Extinction rate of a population with double branching, drift and triplet annihilation

Each site of an infinite chain is empty (0) or holds a particle (1). Strings of adjacent sites change as follows:
1 → 0 at rate 1
010 → 111 at rate 0.5
01 → 10 at rate 2
111 → 000 at rate 1
Bound the gap α above the empty state: the supremum of the rates at which the mean particle number decays exponentially from every finite start.

Bounds are rounded outwards (lower ones down, upper ones up). The percentage width comes from the printed bounds.

Let [w] count the occurrences of a pattern w, with * for any site, and let a prime denote the expected rate of change. Empty sites can be eliminated, as in [10] = [1] − [11]. Then
[1]′ = −2[11] − 2[111]
[11]′ = [1] − 6[11] + 3[1*1] − 2[111] − 0.5[1*11] − 0.5[11*1] − [1111]
[1*1]′ = 0.5[1] + [11] − 6[1*1] − 0.5[111] + 3[1**1] − 2.5[1*11] + 1.5[11*1] − 2[1111] − 0.5[1**11] − 0.5[1*111] − 0.5[11**1] − 0.5[111*1]

Lower bounds. These equations need not close. It is enough to find a combination F, at least a multiple of the particle number, with F′ ≤ −γF in every finite configuration; then α ≥ γ.
- F = [1] has F′ = −2[11] − 2[111]. On the configurations 1, 11, 101, 111, 1001, 1011, 1101, 1111, −F′/F is 0, 1.00, 0, 2.00, 0, 0.67, 0.67, 2.50. In general −F′ = 2[11] + 2[111] ≥ 0, which does not show decay.
- F = 20[1] − 7[11] = 13[1] + 7[01] has F′ = −7[1] + 2[11] − 21[1*1] − 26[111] + 3.5[1*11] + 3.5[11*1] + 7[1111]. On the configurations 1, 11, 101, 111, 1001, 1011, 1101, 1111, −F′/F is 0.35, 0.36, 0.88, 1.39, 0.35, 0.69, 0.69, 1.73. In general −F′ − 0.35F = 0.45[11] + 14[101] + 33[111] + 3.5[0101] + 14[0111] + 3.5[1010] ≥ 0, so α ≥ 0.35.
- F = 5[1] − 2[11] − [1*1] = 2[1] + 2[01] + [001] + [011] has F′ = −2.5[1] + [11] − 5.5[111] − 3[1**1] + 3.5[1*11] − 0.5[11*1] + 4[1111] + 0.5[1**11] + 0.5[1*111] + 0.5[11**1] + 0.5[111*1]. On the configurations 1, 11, 101, 111, 1001, 1011, 1101, 1111, −F′/F is 0.50, 0.50, 0.56, 1.10, 0.80, 0.50, 0.83, 1.17. In general −F′ − 0.5F = 5[0111] + 2[1001] + 0.5[1010] + 1.5[1101] + [00111] + 0.5[01001] + [01101] + 2[01111] + 0.5[10010] + [11010] ≥ 0, so α ≥ 0.5.

Upper bounds. Ending the process once its particles span more than 3 sites only speeds the decay. The shapes 1, 11, 101, 111 then have the generator G = [[−1.5,0,0,0.5], [2,−4,2,0], [2,2,−7,0], [0,2,1,−6]]. The vector f = (21, 26, 16, 14) has −Gf = (24.5, 30, 18, 16) ≤ 1.17f, so α ≤ 1.17. Widths 2, 4, 6, 9, 12 with f optimized give 1.51, 0.950, 0.754, 0.666, 0.6422 (the last in 4 s).

An F with F′ ≥ −γF likewise gives α ≤ γ. Linear programs over the patterns up to each length, verified in integers, give:
length | α ≥ | α ≤ | seconds
1 | none | 4.00 | 0.2
2 | 0.354 | 2.00 | 0.2
3 | 0.500 | 1.22 | 0.2
4 | 0.595 | 0.893 | 0.2
5 | 0.619 | 0.765 | 0.3
6 | 0.628 | 0.707 | 0.7
8 | 0.6331 | 0.660 | 12

So 0.6331 ≤ α ≤ 0.6422, a width of 1.4% of the upper bound. Of the lengths tried, 2 is the first to prove exponential extinction.